Is there a complete gap above band 6 of a rectangular lattice with plane group p2mg?

An atom in the infinite continuum has H = −∇² + V with

V = 3 cos y + 4 sin x sin y.

The coordinates are the phases bᵢ·r of the cell's reciprocal basis, so ∇² = ∂x² + 2∂y², with energies in units of ħ²b₁²/2m. Reciprocal vectors G = (h, j) have integer entries, and |G|² = h² + 2j². Bound Δ = min E₇(k) − max E₆(k), over the whole Brillouin zone of the primitive cell.

Bounds are rounded outwards (lower ones down, upper ones up), and squared distances are rounded up. Percentages and bounds on Δ come from the printed numbers, unless marked “before rounding” or “by slope”.

Term by term V ≥ −(3×1 + 4×1) = −7, and subdividing the cell proves V ≥ v = −5.01. Treated as separate oscillators (uncertified), the wells give Δ ≈ 0.59.

well at (in units of π) | per primitive cell | V | curvatures κ | quanta √(2κ) | lowest level
(1/2, 1.30) | 2 | −5.00 | 3.20, 10.0 | 2.53, 4.47 | −1.50

Symmetry and time reversal leave 1/4 of the zone, a quadrilateral with corners Γ = (0, 0), X = (1/2, 0), Y = (0, 1/2) and S = (1/2, 1/2), where |k|² ≤ 3/4. Plane waves up to a cutoff give upper bounds. On the rest H(k) ≥ d(G) = (|G| − |k|max)² − 5.01. If every d exceeds 2.8, subtracting Σ V|G⟩⟨G|V/(d − 2.8) over them (Schur) gives a lower matrix, whose levels below 2.8 are lower bounds at every k. Where a coarse search puts the edges, the two matrices give:

G² up to | waves | least d | E₆ at (2/5, 1/10) | E₇ at (3/10, 1/2)
4 | 11 | (√6 − 0.866)² − 5.01 ≈ −2.5 | ≤ 2.838, no lower bound | ≤ 3.724, no lower bound
11 | 27 | (√12 − 0.866)² − 5.01 ≈ 1.7 | ≤ 2.031, no lower bound | ≤ 2.499, no lower bound
22 | 51 | (√24 − 0.866)² − 5.01 ≈ 11.3 | [1.9297, 1.9323] | [2.2701, 2.2781]
44 | 101 | (√48 − 0.866)² − 5.01 ≈ 31.7 | [1.931044, 1.931049] | [2.273289, 2.273305]

With 101 waves, the symmetry points and corners show that Δ ≤ 2.477 − 1.924 = 0.553:

k | levels for V = 0 | lower bands, roughly | E₆ | E₇
Γ | 0, 1 (×2), 2 (×2), 3 (×4) | −2.14, −1.65, −0.66, 1.19, 1.23 | [1.788, 1.789] | [2.476, 2.477]
X | 1/4 (×2), 9/4 (×6) | −1.95, −1.95, 0.01, 0.01, 1.92 | [1.924, 1.925] | [2.674, 2.675]
Y | 1/2 (×2), 3/2 (×4), 9/2 (×6) | −2.12, −1.66, −0.64, 1.12, 1.13 | [1.477, 1.478] | [2.728, 2.729]
S | 3/4 (×4), 11/4 (×4) | −1.94, −1.94, −0.01, −0.01, 1.79 | [1.793, 1.794] | [2.532, 2.533]

In between, use that H(k) − |k|² is affine in k. Cut the domain into six cells and freeze the six lowest states of each centre. Their top Ritz value is at least E₆ and convex in k, so the corners prove E₆ ≤ 2.214:

corners | top Ritz value there
Γ, Y, (1/4, 1/4) | 2.062, 1.622, 1.842
Γ, (1/4, 0), (1/4, 1/4) | 1.853, 1.900, 1.915
(1/4, 0), X, (1/4, 1/4) | 1.881, 2.104, 2.014
(1/4, 1/4), Y, (1/4, 1/2) | 1.910, 1.497, 1.761
(1/4, 1/4), (1/4, 1/2), S | 1.930, 1.824, 2.103
(1/4, 1/4), X, S | 2.038, 2.214, 2.064

For E₇, cut the domain afresh, and in each cell add to the lower matrix a large multiple of the projector on the centre's six lowest states. That has rank six, so the least eigenvalue μ is still at most E₇. For any point c, μ − |k − c|² is concave in k, so its least value at the corners bounds the whole cell. With rounded entries this gives E₇ ≥ 2.129, as the worst cell keeps the better bound that the same test gave on a larger cell, from which it was cut:

corners | μ there | c | squared distance to c | least difference | bound kept from a larger cell
Γ, Y, (1/4, 1/4) | 2.313, 2.659, 2.323 | (0.12, 0.12) | 0.044, 0.304, 0.051 | 2.269 | –
Γ, X, (1/4, 1/4) | 2.241, 2.325, 2.339 | (0.17, 0.01) | 0.030, 0.110, 0.122 | 2.211 | –
(1/4, 1/4), Y, (1/4, 1/2) | 2.311, 2.671, 2.315 | (0.25, 0.37) | 0.029, 0.097, 0.034 | 2.281 | –
(1/4, 1/4), (1/4, 1/2), S | 2.304, 2.252, 2.223 | (0.43, 0.43) | 0.098, 0.043, 0.015 | 2.206 | –
(1/4, 1/4), X, (1/2, 1/4) | 2.135, 2.584, 2.550 | (1/4, 1/4) | 0, 0.188, 0.063 | 2.135 | –
(1/4, 1/4), (1/2, 1/4), S | 2.108, 2.559, 2.420 | (1/4, 1/4) | 0, 0.063, 0.188 | 2.108 | 2.129 on (1/4, 1/4), X, S

Conversely, E₆ ≥ 1.932021 at about (0.403, 0.123) and E₇ ≤ 2.253730 at about (0.339, 0.500), both found by the bisection below, so Δ ≤ 0.321709. The slack is the distance to that, as a share of its size. Now bisect the worst cell repeatedly, each half keeping its parent's bound if that is better. Here the corner values and distances aren't rounded. For comparison, the last column uses only that √(E + 5.01) has slope at most 1 in k, with at least as many cells.

cells | max E₆ ≤ | min E₇ ≥ | Δ ≥ | slack | time | Δ ≥, by slope
2 + 2 | 2.528 | 1.785 | −0.743 | 331% | 14 ms | −4.857
6 + 6 | 2.214 | 2.129 | −0.085 | 126% | 56 ms | −2.436
24 + 24 | 1.964 | 2.249 | 0.285 | 11% | 0.3 s | −1.045
100 + 100 | 1.9338 | 2.2537 | 0.3199 | 0.56% | 1.0 s | −0.251
400 + 100 | 1.932026 | 2.253716 | 0.321690 | 0.0059% | 2.0 s | 0.113

So 0.321690 ≤ Δ ≤ 0.321709, and the gap is complete. Before rounding, the cutoff's uncertainty in the two levels behind the upper bound makes up 90% of this interval. Discarding the cells whose bounds rule them out puts the maximum within 0.014 of (0.403, 0.123) and the minimum within 0.019 of (0.339, 0.5), up to symmetry, so the gap is indirect. The symmetry points and corners alone overestimate Δ by at least 2.476 − 1.925 − 0.3218 = 0.2292. The oscillator estimate is about 1.8 times the gap.

The same proof at other depths gives:

V scaled by | max E₆ | min E₇ | Δ
0.25 | [2.857, 2.858] | [2.486, 2.487] | [−0.372, −0.370]
0.5 | [2.610, 2.611] | [2.614, 2.615] | [0.003, 0.005]
0.75 | [2.291, 2.292] | [2.475, 2.476] | [0.183, 0.185]
1 | [1.932021, 1.932026] | [2.253716, 2.253730] | [0.321690, 0.321709]

The gap opens between 0.25 and 0.5 times this depth.